Frustrating spins 3/2 on a 7-site fragment of the face-centred cubic lattice

All 7 sites have spin s = 3/2. H = Σ J Sᵢ·Sⱼ over 10 bonds:
J = 1 on 1–2, 2–3, 3–4, 3–5, 4–6, 5–6, 6–7
J = x on 4–5, 4–7, 5–7
As x rises from 0, bound the first point x* at which the ground state's total spin changes.

Bounds are rounded outwards (lower ones down, upper ones up), and the intercepts and slopes of the states' lines are rounded up. Percentages come from the printed bounds.

Write H = A + xB. For x ≤ 0, Lieb–Mattis applies to the sublattices {1,3,6} and {2,4,5,7}, of spins 3×3/2 = 9/2 and 4×3/2 = 6, so S = 3/2. Let E be the lowest energy with S = 3/2, and F that of the other 10 sectors. Certified diagonalization (0.3 s) gives, at x = 0:
S | multiplets | energy ≥ | slope ⟨B⟩ ≤
1/2 | 210 | −17.857 | 2.728
3/2 | 364 | −19.400 | 6.513
5/2 | 426 | −18.687 | 6.457
7/2 | 400 | −17.296 | 6.464
9/2 | 315 | −14.998 | 6.484
The 6 sectors left out have energy ≥ −11.817.

Split B into solvable pieces, with S(…) summing spins:
  0.5 S(4,5,7)² ≥ 0.5×(1/2)×(3/2) = 0.375
Subtract the squares' s(s+1) terms, 1.5×3.75 = 5.625. So B ≥ 0.375 − 5.625 = −5.25. By Weyl, F ≥ −18.687 − 5.25x while E's state at x = 0 gives E ≤ −19.399 + 6.513x, so x* ≥ 0.712/11.763 ≥ 0.0605.

E and F are concave, so they lie above their chords and below their states' lines ⟨A⟩ + x⟨B⟩. The spin holds while one of E's lines is under F's chords, and has changed once one of F's lines is under E's chords. A coarse scan first finds the spin changed at x = 0.5, so start there.
x = 0.5: E ≥ −16.612 with line −17.523 + 1.826x, and F ≥ −16.937 (S = 1/2) with line −17.181 + 0.492x.
  −19.399 + 6.513x minus F's chord is −0.712 at 0 and 0.7945 at 0.5, so x* ≥ 0.5×0.712/1.5065 ≥ 0.23.
  −17.181 + 0.492x minus E's chord is 2.219 at 0 and −0.323 at 0.5, so x* ≤ 0.5×2.219/2.542 ≤ 0.44.
x = 0.3: E ≥ −17.498 with line −19.289 + 5.975x, and F ≥ −17.193 (S = 1/2) with line −17.732 + 1.8x.
  [0, 0.3] is safe: at worst, at 0.3, −17.496 < −17.193.
  −19.289 + 5.975x minus F's chord is −0.3035 at 0.3 and 0.6355 at 0.5, so x* ≥ 0.3 + 0.2×0.3035/0.939 ≥ 0.364.
  −17.732 + 1.8x minus E's chord is 0.306 at 0.3 and −0.22 at 0.5, so x* ≤ 0.3 + 0.2×0.306/0.526 ≤ 0.417.
x = 0.4: E ≥ −16.946 with line −18.858 + 4.782x, and F ≥ −17.033 (S = 1/2) with line −17.574 + 1.356x.
  −18.858 + 4.782x minus F's chord is −0.2304 at 0.3 and 0.0878 at 0.4, so x* ≥ 0.3 + 0.1×0.2304/0.3182 ≥ 0.3724.
  −17.574 + 1.356x minus E's chord is 0.3308 at 0.3 and −0.0856 at 0.4, so x* ≤ 0.3 + 0.1×0.3308/0.4164 ≤ 0.3795.
x = 0.375: E ≥ −17.0716 with line −19.041 + 5.2521x, and F ≥ −17.0684 (S = 1/2) with line −17.6298 + 1.4973x.
  [0.3, 0.375] is safe: at worst, at 0.375, −17.071 < −17.069.
  −19.041 + 5.2521x minus F's chord is −0.0030625 at 0.375 and 0.09284 at 0.4, so x* ≥ 0.375 + 0.025×0.0030625/0.0959025 ≥ 0.3757.
  −17.6298 + 1.4973x minus E's chord is 0.0032875 at 0.375 and −0.08488 at 0.4, so x* ≤ 0.375 + 0.025×0.0032875/0.0881675 ≤ 0.3760.

So 0.3757 ≤ x* ≤ 0.3760. The width is 0.080% of the lower end, and Weyl's bound reached 16% of that end. To first order in x, S = 1/2 would cross at (−17.857 + 19.4)/(6.513 − 2.728) ≈ 0.408. Classical spins start to cant near 0.333. Further diagonalization finds a ground state with S = 1/2 at x = 0.377 and 0.5; S = 3/2 at x = 1, 1.5 and 2; S = 5/2 at x = 3, 5 and 10.